Lower bounds from smaller clusters, for charges (+2, −2, −3, +3) of masses (3, 1.5, 1.5, 1)

Four point charges move in continuous three-dimensional space, with H = Σ pᵢ²/2mᵢ + Σᵢ<ⱼ qᵢqⱼ/rᵢⱼ and ħ = 1. Particles 1 to 4 have charges +2, −2, −3, +3 and masses 3, 1.5, 1.5, 1. E is the bottom of the spectrum, at zero total momentum. Labels such as 12 name groups of particles. Bound E by splitting H.

Bounds are rounded outwards (lower ones down, upper ones up), with each ν in the sums over pairs rounded down. Gaps, and percentages of them, come from the printed numbers.

If H is split into pieces, E is at least the sum of their ground energies. An attraction −g/r with kinetic energy νk²/2, where the momentum k is conjugate to the separation, has the ground energy −g²/(2ν). An isolated pair has ν = 1/mᵢ + 1/mⱼ:
attracting pairs | g | ν | energy alone
12 | 4 | 1 | −8
13 | 6 | 1 | −18
24 | 6 | 5/3 | −10.8
34 | 9 | 5/3 | −24.3

Drop the repulsions (14, 23) and divide each particle's kinetic energy equally among its attractions. Rounded down, the pairs get ν₁₂ = ν₁₃ = 0.5; ν₂₄ = ν₃₄ = 5/6, so E ≥ −½[16/0.5 + 36/0.5 + 36/(5/6) + 81/(5/6)] = −122.20. Better, particle 1 gives 0.35 to 12 and 0.65 to 13; 2 gives 0.47 to 12 and 0.53 to 24; 3 gives 0.63 to 13 and 0.37 to 34; 4 gives 0.28 to 24 and 0.72 to 34. Then ν₁₂ = 0.43; ν₁₃ = 0.6366; ν₂₄ = 19/30; ν₃₄ = 29/30, and E ≥ −½[16/0.43 + 36/0.6366 + 36/(19/30) + 81/(29/30)] ≥ −117.20.

At zero total momentum p₁ can be eliminated, and any combination Σcₙpₙ with cⱼ − cᵢ = 1 (and c₁ = 0) is conjugate to the separation of i and j. A semidefinite program picks
k₁₂ = p₂ + 0.271p₃ + 0.422p₄, ν₁₂ = 0.624
k₁₃ = 0.372p₂ + p₃ + 0.599p₄, ν₁₃ = 0.801
k₂₄ = −0.468p₂ + 0.134p₃ + 0.532p₄, ν₂₄ = 1.041
k₃₄ = 0.161p₂ − 0.314p₃ + 0.686p₄, ν₃₄ = 1.358
To three decimals, Σνk² is 0.998p₂² + 0.999p₃² + 1.332p₄² + 0.666p₂·p₃ + 0.665p₂·p₄ + 0.666p₃·p₄, and twice the kinetic energy is p₂² + p₃² + 1.333p₄² + 0.667p₂·p₃ + 0.667p₂·p₄ + 0.667p₃·p₄. Unrounded, the latter minus the former is positive semidefinite. So E ≥ −½[16/0.624 + 36/0.801 + 36/1.041 + 81/1.358] ≥ −82.41.

A triple can also keep part of a repulsion. Each takes a positive part of the kinetic form, which fixes its three ν (rounded here, with their shares of the isolated values; the rest of each is spent in triples that lack that pair). Its energy is at least inf (hφ)/φ for its Hamiltonian h and any φ > 0 (Barta). Here log φ is a polynomial of 255 terms in compactified distances, and Bernstein expansions verify the infimum. With optimized shares:
123: potential −2.6/r₁₂ − 1.68/r₁₃ + 2.04/r₂₃, with ν₁₂ = 0.5431 (54%), ν₁₃ = 0.2914 (29%), ν₂₃ = 0.1198 (9.0%). Its pair 12 alone would have −6.224, and the triple is above −6.263.
124: potential −1.4/r₁₂ − 1.32/r₂₄ + 1.02/r₁₄, with ν₁₂ = 0.3665 (37%), ν₂₄ = 0.3952 (24%), ν₁₄ = 0.0194 (1.5%). Its pair 12 alone would have −2.674, and the triple is above −3.441.
134: potential −4.32/r₁₃ − 5.4/r₃₄ + 4.98/r₁₄, with ν₁₃ = 0.6891 (69%), ν₃₄ = 0.9328 (56%), ν₁₄ = 0.2122 (16%). Its pair 34 alone would have −15.63, and the triple is above −15.740.
234: potential −4.68/r₂₄ − 3.6/r₃₄ + 3.96/r₂₃, with ν₂₄ = 1.1154 (67%), ν₃₄ = 0.7215 (43%), ν₂₃ = 0.1366 (10%). Its pair 24 alone would have −9.818, and the triple is above −10.938.
So E ≥ −6.263 − 3.441 − 15.740 − 10.938 ≥ −36.39.

From above, 200 correlated Gaussians give E ≤ −33.07, in ball arithmetic. Relative to that energy:
pieces | E ≥ | gap | seconds
pairs, equal shares | −122.20 | 270% | –
pairs, tuned shares | −117.20 | 254% | –
pairs, mixed momenta | −82.41 | 149% | 0.04
triples | −36.39 | 10% | 93
Thus −36.39 ≤ E ≤ −33.07, from the row for triples. Triples close 93% of the gap that pairs leave.

The rest is uncertified. The triples' own trial energies add up to −36.18, so up to about 6.3% of their gap comes from bounding them, and the rest from the splitting. With the repulsions dropped, the best triples would give about −80.2. In the Gaussian state the repulsion is 13.9 (14) and 12.7 (23), or 54% of the pairs' gap of 49.34. Each triple's mean in that state exceeds its bound. The last column is the loss, relative to |E|, of the best splitting without that triple and its copies.
triple | mean | excess, over all copies | loss without it
123 | −5.630 | 0.633 | 4.9%
124 | −2.893 | 0.548 | 1.9%
134 | −14.775 | 0.965 | 39%
234 | −9.775 | 1.163 | 27%

The relaxations' optimal ⟨1/r⟩, beside the Gaussian state's:
pairs | coupling | pairs' optimum | triples' optimum | Gaussians
12 | −4 | 6.41 | 3.6 | 3.29
13 | −6 | 7.49 | 4.3 | 3.83
14 | +6 | dropped | 2.1 | 2.31
23 | +6 | dropped | 2.0 | 2.11
24 | −6 | 5.76 | 3.0 | 2.62
34 | −9 | 6.63 | 4.3 | 4.54